A wire network of seven cells at flux 3/10 per square

· · 1 2
3 4 5 6
7 7 · ·
7 7 · ·

Equal digits mark the unit squares of one cell, and thin wires follow the cells' outlines. With f = 3/10 flux quanta per square, bound the lowest eigenvalue λ of (−i d/ds − a)², where a is the vector potential along a wire and junctions are Kirchhoff. In a superconductor, λ sets the Little–Parks shift of Tc.

Bounds are rounded outwards (lower ones down, upper ones up). Percentages come from the printed bounds.

From the picture's lower left corner, the junctions are at A(3, 4), B(1, 3), C(2, 3), D(3, 3), E(4, 3), F(0, 2), G(1, 2), H(2, 2), I(3, 2). A ring of length P whose flux is δ from an integer costs at least (2πδ/P)². Share out each wire's kinetic energy among rings:

cells enclosed | wires | P | flux | level | share | share×level ≥
1 | AC AD CD | 4 | 3/10 | 9π²/400 | 1/6 | 0.0370
5 | CD CH DI HI | 4 | 3/10 | 9π²/400 | 1/3 | 0.0740
6 | DE DI EI | 4 | 3/10 | 9π²/400 | 1/6 | 0.0370
1, 2 | AC AE CD DE | 6 | 3/5 | 4π²/225 | 1/3 | 0.0584
2, 6 | AD AE DI EI | 6 | 3/5 | 4π²/225 | 1/3 | 0.0584
3, 4 | BC BF CH FG GH | 6 | 3/5 | 4π²/225 | 1/6 | 0.0292
3, 7 | BF BG FH GH | 10 | 3/2 | π²/100 | 1/2 | 0.0493
4, 7 | BC BG CH FG FH | 10 | 3/2 | π²/100 | 1/2 | 0.0493
1, 3, 4, 5, 6 | AC AD BC BF DE EI FG GH HI | 12 | 3/2 | π²/144 | 1/3 | 0.0228

No wire's shares may exceed 1 in all, and each wire collects share×level from every ring through it. The phase θ is for later.

wire | cells beside it | ℓ | θ = 2πf∫x dy | share used | cost per probability
AC | 1 | 2 | −6π/5 | 5/6 | 0.0370 + 0.0584 + 0.0228 = 0.1182
AD | 1, 2 | 1 | −9π/5 | 5/6 | 0.0370 + 0.0584 + 0.0228 = 0.1182
AE | 2 | 2 | −12π/5 | 2/3 | 0.0584 + 0.0584 = 0.1168
BC | 4 | 1 | 0 | 1 | 0.0292 + 0.0493 + 0.0228 = 0.1013
BF | 3 | 2 | 0 | 1 | 0.0292 + 0.0493 + 0.0228 = 0.1013
BG | 3, 4 | 1 | −3π/5 | 1 | 0.0493 + 0.0493 = 0.0986
CD | 1, 5 | 1 | 0 | 5/6 | 0.0370 + 0.0740 + 0.0584 = 0.1694
CH | 4, 5 | 1 | −6π/5 | 1 | 0.0740 + 0.0292 + 0.0493 = 0.1525
DE | 2, 6 | 1 | 0 | 5/6 | 0.0370 + 0.0584 + 0.0228 = 0.1182
DI | 5, 6 | 1 | −9π/5 | 5/6 | 0.0740 + 0.0370 + 0.0584 = 0.1694
EI | 6 | 2 | −12π/5 | 5/6 | 0.0370 + 0.0584 + 0.0228 = 0.1182
FG | 3, 7 | 1 | 0 | 1 | 0.0292 + 0.0493 + 0.0228 = 0.1013
FH | 7 | 6 | 12π/5 | 1 | 0.0493 + 0.0493 = 0.0986
GH | 4, 7 | 1 | 0 | 1 | 0.0292 + 0.0493 + 0.0228 = 0.1013
HI | 5 | 1 | 0 | 2/3 | 0.0740 + 0.0228 = 0.0968

The cheapest wire bounds the whole, so λ ≥ 0.0968, set by HI. From above, London's trial state has constant modulus. If its phase winds (0, 0, 0, 0, 1, 0, 1) times around the cells, its loop currents 2πj obey Kirchhoff's equations, with lengths as resistances and winding − flux as the source:

4j₁ − j₂ − j₅ = −3/10
−j₁ + 4j₂ − j₆ = −3/10
4j₃ − j₄ − j₇ = −3/10
−j₃ + 4j₄ − j₅ − j₇ = −3/10
−j₁ − j₄ + 4j₅ − j₆ = 1 − 3/10
−j₂ − j₅ + 4j₆ = −3/10
−j₃ − j₄ + 8j₇ = 1 − 6/5

Thus j ≈ (−0.0738, −0.1119, −0.1086, −0.0853, 0.1168, −0.0738, −0.0492), and Σj×(right side) ≈ 0.2276. Times 4π², over the total length 24, this gives λ ≤ 0.3744. The windings (0, 0, 0, 0, 1, 0, 2) give the next-lowest value, 0.4378.

Solving on each wire gives an exact count. The levels below k² number Σ⌊kℓ/π⌋ plus the negative pivots of the Hermitian matrix with diagonal Σ cot kℓ and off-diagonals −Σexp(iθ)/sin kℓ.

Here every kℓ is below π, so only the pivots count.

k | pivots, A to I | count
0.3939 | 4.40, 5.81, 6.59, 7.15, 3.17, 1.97, 2.70, 1.42, 0.031 | 0
0.394 | 4.39, 5.81, 6.59, 7.15, 3.17, 1.97, 2.70, 1.41, −0.0042 | 1

The count gives 0.155157 ≤ λ ≤ 0.155236. The rings reach 62% of that upper bound, and London's exceeds it by 141%.

The three methods at this and other fields:

flux f | rings' bound, best shares | λ | London's bound | windings
1/16 | 0.0227 | 0.0397 to 0.0398 | 0.0412 | (0, 0, 0, 0, 0, 0, 0)
1/8 | 0.0614 | 0.111 to 0.112 | 0.115 | (0, 0, 0, 0, 0, 0, 1)
3/16 | 0.0466 | 0.113 to 0.114 | 0.183 | (0, 0, 0, 0, 0, 0, 1)
1/4 | 0.0729 | 0.129 to 0.130 | 0.313 | (0, 0, 0, 0, 1, 0, 1)
3/10 | 0.0986 | 0.155157 to 0.155236 | 0.375 | (0, 0, 0, 0, 1, 0, 1)
3/8 | 0.118 | 0.179 to 0.180 | 0.452 | (0, 1, 0, 0, 1, 0, 2)
1/2 | 0.0986 | 0.147 to 0.148 | 0.418 | (0, 1, 1, 0, 1, 0, 2)